Rydberg blockade on a 25-site patch of the honeycomb lattice, at detuning Δ = 6

25 atoms sit on a triangular grid of spacing 1 (dots are empty):
 .   1   .   .   2   .   .   .
   .   3   4   .   5   .   .
 6   7   .   8   9   .  10  11
   .   .  12   .  13  14   .
15  16   .  17  18   .  19  20
   .  21  22   .  23   .   .
 .  24   .   .  25   .   .   .
A radius of 1.9 blockades 67 pairs. No such pair may be doubly excited. In units of half the Rabi frequency, H = −Σ σˣᵢ − Δk on the allowed configurations, where k counts excited atoms and Δ = 6. Bound the lowest energy E₀.

Bounds, including those on Hψ/ψ, ⟨k⟩ and the cliques' levels, are rounded outwards (lower ones down, upper ones up). Widths come from the printed bounds.

Keeping the blockade only inside the cliques {1,3,4,7}, {2,5,9}, {6,15}, {8,12,17}, {10,13,14,19}, {11,20}, {16,21,22,24}, {18,23,25} enlarges the space, which can only lower the energy. Each clique is then a superatom whose drive grows as √size, with lowest level −(6 + √(36 + 4×4))/2 > −6.606, −(6 + √(36 + 4×3))/2 > −6.465 and −(6 + √(36 + 4×2))/2 > −6.317, so E₀ ≥ −3×6.606 − 3×6.465 − 2×6.317 = −51.847.

Off-diagonal elements are ≤ 0, so E₀ ≥ min Hψ/ψ for any ψ > 0 (Barta). The N(k) configurations with k excitations leave at most F(k) atoms free to be excited. Take ψ = 1.7ᵏ. Then Hψ/ψ (last column) is lowest for an excited set that leaves the most free:
k | N | such a set | its free atoms | F | −k/1.7 − 6k − 1.7F ≥
0 | 1 | {} | {1…25} | 25 | −42.5
1 | 25 | {1} | {2,5,6,8…25} | 21 | −42.29
2 | 233 | {1,6} | {2,5,8…14,16…25} | 19 | −45.48
3 | 1047 | {1,2,6} | {8,10…14,16…25} | 16 | −46.97
4 | 2452 | {1,2,6,8} | {10,11,14,16,18…25} | 12 | −46.76
5 | 3043 | {1,2,6,10,20} | {8,12,16,17,18,21…25} | 10 | −49.95
6 | 1964 | {1,2,6,8,10,20} | {16,18,21…25} | 7 | −51.43
7 | 626 | {1,2,6,8,10,20,23} | {16,21,22,24} | 4 | −52.92
8 | 80 | {1,2,6,8,10,16,18,20} | {} | 0 | −52.71
So this ψ gives E₀ ≥ −52.92. From above, ψ = 5.8ᵏ weights the rows by N×33.64ᵏ, mostly k = 6 (1.7%), k = 7 (18.5%) and k = 8 (79.7%). The unrounded weights give ⟨k⟩ ≥ 7.777, so E₀ ≤ −(6 + 2/5.8)⟨k⟩ ≤ −49.34.

Now let ψ be any function of k. Barta gives E₀ ≥ −52.59 if every ratio r(k) = ψ(k+1)/ψ(k) has F(k)r(k) ≤ 52.59 − 6k − k/r(k−1). Rounding each down:
  r(0) = 52.59/25 → 2.103
  r(1) = (52.59 − 6 − 1/2.103)/21 → 2.195
  r(2) = (52.59 − 12 − 2/2.195)/19 → 2.088
  r(3) = (52.59 − 18 − 3/2.088)/16 → 2.072
  r(4) = (52.59 − 24 − 4/2.072)/12 → 2.221
  r(5) = (52.59 − 30 − 5/2.221)/10 → 2.033
  r(6) = (52.59 − 36 − 6/2.033)/7 → 1.948
  r(7) = (52.59 − 42 − 7/1.948)/4 → 1.749
and finally 52.59 − 48 − 8/1.749 ≈ 0.016 ≥ 0. This is a tridiagonal eigenproblem with squared off-diagonals (k+1)F(k) = 25, 42, 57, 64, 60, 60, 49, 32. Rayleigh's upper bound replaces F(k) by its mean (k+1)N(k+1)/N(k), giving 25, 2²×233/25 ≈ 37.3, 3²×1047/233 ≈ 40.4, 4²×2452/1047 ≈ 37.5, 5²×3043/2452 ≈ 31.0, 6²×1964/3043 ≈ 23.2, 7²×626/1964 ≈ 15.6, 8²×80/626 ≈ 8.18.

Or each excited atom brings its own factor:
atoms | neighbours | factor | true occupation ≈
1, 24 | 1: {3,4,7} | 1.89 | 0.77
2, 25 | 2: {4,5,9} | 2.99 | 0.72
6, 15 | 6: {3,7,15} | 3.06 | 0.48
11, 20 | 11: {10,14,20} | 2.82 | 0.49
3, 21 | 3: {1,4,6,7,8} | 1.66 | 0.09
5, 23 | 5: {2,8,9,10,13} | 1.92 | 0.16
10, 19 | 10: {5,11,13,14,19} | 2.55 | 0.47
7, 16 | 7: {1,3,4,6,12,16} | 1.66 | 0.08
4, 22 | 4: {1,2,3,7,8,9,12} | 1.52 | 0.02
8, 17 | 8: {3,4,5,9,12,13,17} | 2.34 | 0.38
14 | 14: {9,10,11,13,18,19,20} | 0.15 | <0.0001
9, 18 | 9: {2,4,5,8,12,13,14,18} | 1.55 | 0.07
12 | 12: {4,7,8,9,16,17,18,22} | 1.81 | 0.19
13 | 13: {5,8,9,10,14,17,18,19,23} | 1.73 | 0.03
Of the 9471 configurations, none is worse than the first of these three:
  {1,5,6,12,14,21,23} excited, none free: −42 − 1/1.89 − 2/1.92 − 1/3.06 − 1/1.81 − 1/0.15 − 1/1.66 ≥ −51.720
  {1,5,6,12,14,23,24} excited, none free: −42 − 2/1.89 − 2/1.92 − 1/3.06 − 1/1.81 − 1/0.15 ≥ −51.646
  {1,2,6,10,20} excited, {8,12,16,17,18,21…25} free: −30 − 1/1.89 − 1/2.99 − 1/3.06 − 1/2.55 − 1/2.82 − 2×2.34 − 1.81 − 2×1.66 − 1.55 − 1.52 − 1.92 − 1.89 − 2.99 ≥ −51.618
So E₀ ≥ −51.720, against −52.92 with one factor.

Barta's and Rayleigh's bounds, each optimized separately, with parameters counted after symmetry and widths relative to the 2.0586 that driving provably gains below −48:
  ψ(k), from the two tridiagonal eigenvalues (8 parameters): [−52.5809, −49.3505], 157%
  a factor per excited atom (14 parameters, 0.2 s): [−51.6141, −49.8910], 84%
  × a function of k (21 parameters, 0.1 s): [−51.5275, −49.8916], 79%
  × a factor per free atom (34 parameters, 1 s): [−50.3212, −50.0121], 15%
  × pair factors at distance 2 in the blockade graph (86 parameters, 6 s): [−50.1593, −50.0375], 5.9%
  eigenvector (all 9471 configurations): [−50.0587, −50.0586]

Eigenvectors also give E₀ ≥ −48.1409 at Δ = 5.75 and −51.9824 at 6.25. By concavity in Δ, the ground state's ⟨k⟩ lies between 4(50.0586 − 48.1409) = 7.6708 and 4(51.9824 − 50.0586) = 7.6952. So a measurement finds one of the 80 maximum independent sets with probability ≥ ⟨k⟩ − 7 ≥ 0.6708 (numerically 0.72).